Frustrating spins 1 on an edge-capped square

All 5 sites have spin s = 1. H = Σ J Sᵢ·Sⱼ over 6 bonds:
J = 1 on 1–4, 1–5, 2–3, 2–5
J = x on 1–2, 3–4
As x rises from 0, bound the first point x* at which the ground state's total spin changes.

Bounds are rounded outwards (lower ones down, upper ones up), and the intercepts and slopes of the states' lines are rounded up. Percentages come from the printed bounds.

Write H = A + xB. For x ≤ 0, Lieb–Mattis applies to the sublattices {1,2} and {3,4,5}, of spins 2×1 = 2 and 3×1 = 3, so S = 1. Let E be the lowest energy with S = 1, and F that of the other 5 sectors. Certified diagonalization (<0.1 s) gives, at x = 0:
S | multiplets | energy ≥ | slope ⟨B⟩ ≤
0 | 6 | −5.284 | −0.671
1 | 15 | −5.831 | 1.432
2 | 15 | −4.406 | 1.713
3 | 10 | −2.375 | 1.881
4 | 4 | 0.381 | 2.001
The one sector left out has energy ≥ 3.999.

Split B into solvable pieces:
  S₁·S₂ ≥ −1×(1 + 1) = −2
  S₃·S₄ ≥ −1×(1 + 1) = −2
So B ≥ −2 − 2 = −4. By Weyl, F ≥ −5.284 − 4x while E's state at x = 0 gives E ≤ −5.83 + 1.432x, so x* ≥ 0.546/5.432 ≥ 0.100.

E and F are concave, so they lie above their chords and below their states' lines ⟨A⟩ + x⟨B⟩. The spin holds while one of E's lines is under F's chords, and has changed once one of F's lines is under E's chords. A coarse scan first finds the spin changed at x = 0.5, so start there.
x = 0.5: E ≥ −5.46 with line −5.264 − 0.39x, and F ≥ −5.766 (S = 0) with line −5.108 − 1.313x.
  −5.83 + 1.432x minus F's chord is −0.546 at 0 and 0.652 at 0.5, so x* ≥ 0.5×0.546/1.198 ≥ 0.22.
  −5.108 − 1.313x minus E's chord is 0.723 at 0 and −0.3045 at 0.5, so x* ≤ 0.5×0.723/1.0275 ≤ 0.36.
x = 0.3: E ≥ −5.496 with line −5.695 + 0.67x, and F ≥ −5.534 (S = 0) with line −5.228 − 1.015x.
  −5.695 + 0.67x minus F's chord is −0.411 at 0 and 0.04 at 0.3, so x* ≥ 0.3×0.411/0.451 ≥ 0.2733.
  −5.228 − 1.015x minus E's chord is 0.603 at 0 and −0.0365 at 0.3, so x* ≤ 0.3×0.603/0.6395 ≤ 0.2829.
x = 0.28: E ≥ −5.5093 with line −5.7188 + 0.7487x, and F ≥ −5.5133 (S = 0) with line −5.2363 − 0.9888x.
  −5.7188 + 0.7487x minus F's chord is −0.4348 at 0 and 0.004136 at 0.28, so x* ≥ 0.28×0.4348/0.438936 ≥ 0.2773.
  −5.2363 − 0.9888x minus E's chord is 0.5947 at 0 and −0.003864 at 0.28, so x* ≤ 0.28×0.5947/0.598564 ≤ 0.2782.

So 0.2773 ≤ x* ≤ 0.2782. The width is 0.32% of the lower end, and Weyl's bound reached 36% of that end. To first order in x, S = 0 would cross at (−5.284 + 5.831)/(1.432 + 0.671) ≈ 0.260. Classical spins start to cant near 0.191. Further diagonalization finds a ground state with S = 0 at x = 0.279, 0.5, 1 and 1.5; S = 1 at x = 2, 3, 5 and 10.